GeH₃ torsion in vinylgermane: the A–E splitting

The GeH₃ group of vinylgermane (SMILES C=[CH][GeH3]) turns about its Ge–C bond. In cm⁻¹, on 2π-periodic functions,

H = −4.27 d²/dφ² + V, V = 429(1 − cos 3φ)/2.

V was fitted to MP2/def2-TZVPP energies along a relaxed scan, and F = 4.27 comes from the reduced moment of inertia; the rounded numbers define H.

H mixes the waves exp(imφ) only within a class of m modulo 3. Let E_A and E_E be the lowest levels for m ≡ 0 and m ≡ 1, and bound δ = E_E − E_A. All claims are about this model, not about experiment.

Bounds, including derived ones, are rounded outwards (lower ones down, upper ones up). Widths, ratios and the difference of two Ritz values come from the printed numbers.

With c = cos 3φ, V = 214.5 − 214.5c ≥ 0. The positive function exp(bc) has local energy Hψ/ψ = V + 38.43(bc − b²(1 − c²)). At b = 1.54 that is 123.3594 − 155.3178c + 91.14059c², least at c = 0.852, so by Barta's inequality both levels are at least 57.18.

In plane waves the diagonal is 4.27m² + 214.5, and m is coupled to m ± 3 by −107.25. For E_E keep the 5 waves m = −5, −2, 1, 4, 7, whose diagonal entries are 321.25, 231.58, 218.77, 282.82, 423.73. The lowest eigenvector of this block is about (0.242, 0.581, 0.667, 0.382, 0.114), and gives E_E ≤ 63.82.

Since V ≥ 0 and E_E ≤ 63.9, on the omitted waves H − E_E is at least the diagonal matrix 4.27m² − 63.9, which is 209.38 at m = −8 and 363.1 at m = 10, and larger beyond. Eliminating them (a Schur complement) therefore takes at most Σₘ H_am H_mb/(4.27m² − 63.9) from the block, as a matrix in a and b. The corners lose 107.25²/209.38 = 54.936 at m = −5 and 107.25²/363.1 = 31.679 at m = 7. With 59.31 subtracted from its diagonal, the lowered block has the positive pivots 207.0, 116.7, 60.90, 34.63, 0.54. So E_E ≥ 59.31.

Keeping more waves of least |m| in each class gives:

waves | E_A | E_E | δ | width/final δ | time
1 | ≤ 214.5 | ≤ 218.8 | no bound | – | 1 ms
3 | [−9, 81] | [−288, 84] | [−369, 93] | 280000 | 9 ms
5 | [60.48, 63.19] | [59.31, 63.82] | [−3.9, 3.4] | 4400 | 20 ms
7 | [61.675, 61.744] | [61.65, 61.79] | [−0.10, 0.12] | 130 | 30 ms
9 | [61.69460, 61.69545] | [61.6959, 61.6981] | [0.0004, 0.0035] | 1.9 | 50 ms
11 | [61.6947667, 61.6947722] | [61.696408, 61.696425] | [0.001635, 0.001659] | 0.015 | 70 ms
13 | [61.694767504, 61.694767525] | [61.696410472, 61.696410541] | [0.001642947, 0.001643037] | 5.5×10⁻⁵ | 70 ms

With 1 wave the omitted floor, 38.43 at |m| = 3, is not above the rounded upper bound 214.5, so E_A has no Schur bound. Barta's bound misses E_A by 4.5, or 2700 times δ, and the Schur bound overtakes it with 5 waves. The two levels' brackets separate with 9 waves. The difference of two Ritz values is no bound: with 7 waves it is 0.046. For vinylgermane the splitting is 49.254 to 49.258 MHz, 0.000385 of the free rotor's value 4.27 cm⁻¹.

Changing one thing at a time:

change | waves | E_A | δ | lower end/0.001642947
GeD₃ (F = 2.9) | 15 | [51.220, 51.221] | [8.722×10⁻⁵, 8.724×10⁻⁵] | 0.0531
GeT₃ (F = 2.43) | 17 | [47.021, 47.022] | [1.873×10⁻⁵, 1.874×10⁻⁵] | 0.0114
coefficient 429 lowered to 360 | 13 | [56.292, 56.293] | [0.004391, 0.004392] | 2.67
coefficient 429 raised to 490 | 15 | [66.115, 66.116] | [0.0007280, 0.0007281] | 0.443

Here H is Mathieu's operator with q = 429/38.43 ≈ 11.1632. The deep-well formula 230.58·√(2/π)·q^(3/4)·exp(−4√q) gives 0.001764, which is 1.07 times the certified 0.001642947.

Gaps and ratios use the printed bounds unless stated. Intermediate decimals and uncertified values are each rounded from full precision. The final splitting is the row with 13 waves.